Bounds on Be₂Li⁹⁺ (isosceles triangle with apex angle 120°, R = 0.8 bohr) carried over from other molecules

Two electrons move in the continuum around fixed nuclei: Be(1) and Li are each a distance R from Be(2), at an angle of 120°, where R = 0.8. In atomic units Ĥ = h₁ + h₂ + 1/r₁₂, with h = −∇²/2 − 4/r_Be(1) − 4/r_Be(2) − 3/r_Li. Energies omit the nuclear repulsion, 12/0.8 + 16/0.8 + 12/1.386 ≈ 43.66. The point group is Cs, with Be(1) at (0.65, 0, 0), Be(2) at (−0.12, −0.23, 0) and Li at (−0.70, 0.31, 0). How well do certified results for other charges and sizes bound the energy E of its lowest singlet and triplet, with no new integral?

Bounds are rounded outwards (lower ones down, upper ones up), with L/κ and its weighted sum rounded down and the cost of missing charge up. Percentages come from the printed numbers.

Let another molecule have the certified lower bound L, and fit on some of these centres when enlarged κ times. Scaling gives κT − ΣZ/r + 1/r₁₂ ≥ L/κ with its charges Z, where T is the kinetic energy. From a library of solved molecules of comparable charge and size, a linear program picks some, with weights w that use no more repulsion than Ĥ has (Σw ≤ 1), and leave a share t = 1 − Σwκ ≥ 0 of T. If charges totalling z are missing once w is rounded down, they and tT are bounded like a hydrogenic atom, which costs z²/t for singlets and 5z²/(8t) for triplets. Then E is at least Σ wL/κ less that cost. Each row names a molecule, its charges and the centres that it is put on, and κ is the first two centres' distance here over that in the molecule (rounded up if irrational).

singlets of diatomics | L | κ | Z at Be(1) | Z at Be(2) | Z at Li | L/κ | w
Be₂⁶⁺ (4, 4) on Be(1), Be(2) | −23.854 | 0.8/1 = 0.8 | 4 | 4 | 0 | −29.818 | 0.002
Be₂⁶⁺ (4, 4) on Be(2), Li | −23.854 | 0.8/1 = 0.8 | 0 | 4 | 4 | −29.818 | 0.375
C₂¹⁰⁺ (6, 6) on Be(1), Be(2) | −50.861 | 0.8/0.8 = 1 | 6 | 6 | 0 | −50.861 | 0.415
C₂¹⁰⁺ (6, 6) on Be(1), Li | −44.857 | 1.385641/1.25 ≈ 1.10852 | 6 | 0 | 6 | −40.466 | 0.122
F₂¹⁶⁺ (9, 9) on Be(1), Li | −102.462 | 1.385641/0.8 ≈ 1.73206 | 9 | 0 | 9 | −59.157 | 0.084
weighted sum |  | 0.99733248 | 3.986 | 3.998 | 2.988 | −42.2548 | 0.998

With z = 0.014 + 0.002 + 0.012 and t = 0.00266752, E ≥ −42.2548 − 0.2940 = −42.5488.

singlets of up to three centres | L | κ | Z at Be(1) | Z at Be(2) | Z at Li | L/κ | w
Be₂H⁷⁺ (4, 4, 1) on Be(1), Be(2), Li | −28.327 | 0.8/0.8 = 1 | 4 | 4 | 1 | −28.327 | 1/3
Be₃¹⁰⁺ (4, 4, 4) on Be(1), Be(2), Li | −35.433 | 0.8/0.8 = 1 | 4 | 4 | 4 | −35.433 | 2/3
weighted sum |  | 1 | 4 | 4 | 3 | −33.0644 | 1

No charge is missing, so E ≥ −33.0644. From above, the library's best singlet trial function for this shape, that of Li₂He⁶⁺ (3, 3, 2) on Be(1), Be(2), Li, with κ = 0.8, has T ≤ 7.954, 1/r₁₂ ≤ 1.383 and Σ1/r ≥ 3.390 at Be(1), 4.574 at Be(2) and 1.847 at Li, so E ≤ 7.954/0.8² + (1.383 − 4·3.390 − 4·4.574 − 3·1.847)/0.8 ≤ −32.589.

triplets of diatomics | L | κ | Z at Be(1) | Z at Be(2) | Z at Li | L/κ | w
NeO¹⁶⁺ (10, 8) on Be(2), Be(1) | −122.854 | 0.8/0.4 = 2 | 8 | 10 | 0 | −61.427 | 0.005
BeLi⁵⁺ (4, 3) on Be(2), Be(1) | −17.246 | 0.8/1.25 = 0.64 | 3 | 4 | 0 | −26.947 | 0.601
O₂¹⁴⁺ (8, 8) on Be(1), Be(2) | −88.981 | 0.8/0.6 = 4/3 | 8 | 8 | 0 | −66.736 | 0.043
O₂¹⁴⁺ (8, 8) on Be(2), Li | −88.981 | 0.8/0.6 = 4/3 | 0 | 8 | 8 | −66.736 | 0.149
F₂¹⁶⁺ (9, 9) on Be(1), Li | −102.357 | 1.385641/0.8 ≈ 1.73206 | 9 | 0 | 9 | −59.096 | 0.2
weighted sum |  | 0.997052 | 3.987 | 3.99 | 2.992 | −41.1348 | 0.998

With z = 0.013 + 0.01 + 0.008 and t = 0.002948, E ≥ −41.1348 − 0.2038 = −41.3386.

triplets of up to three centres | L | κ | Z at Be(1) | Z at Be(2) | Z at Li | L/κ | w
Li₂He⁶⁺ (3, 3, 2) on Be(1), Be(2), Li | −16.879 | 0.8/1 = 0.8 | 3 | 3 | 2 | −21.099 | 5/14
Be₃¹⁰⁺ (4, 4, 4) on Be(1), Be(2), Li | −33.378 | 0.8/0.8 = 1 | 4 | 4 | 4 | −33.378 | 4/7
F₂¹⁶⁺ (9, 9) on Be(1), Be(2) | −121.875 | 0.8/0.4 = 2 | 9 | 9 | 0 | −60.938 | 1/14
weighted sum |  | 1 | 4 | 4 | 3 | −30.9613 | 1

No charge is missing, so E ≥ −30.9613. From above, the library's best triplet trial function for this shape, that of Li₂He⁶⁺ (3, 3, 2) on Be(1), Be(2), Li, with κ = 0.8, has T ≤ 10.035, 1/r₁₂ ≤ 0.911 and Σ1/r ≥ 4.045 at Be(1), 4.003 at Be(2) and 1.837 at Li, so E ≤ 10.035/0.8² + (0.911 − 4·4.045 − 4·4.003 − 3·1.837)/0.8 ≤ −30.310.

Solving this system directly shows the losses. In brackets is each bound's distance from the direct upper bound, relative to the ionization energy (the ion's ground energy, from a separate trial function, less this level's upper bound: −17.340 + 32.678 = 15.338 for ¹A′, −17.340 + 30.389 = 13.049 for ³A′):

spin | direct enclosure | direct, without electron repulsion | carried lower bounds | carried upper bound
singlet | [−32.679444, −32.678941] | −34.708 (13%) | −42.5488 (64%), −33.0644 (2.5%) | −32.589 (0.59%)
triplet | [−30.390259, −30.389730] | −31.606 (9.3%) | −41.3386 (84%), −30.9613 (4.4%) | −30.310 (0.61%)

The carried bounds alone put the triplet at least 1.6277 above the singlet.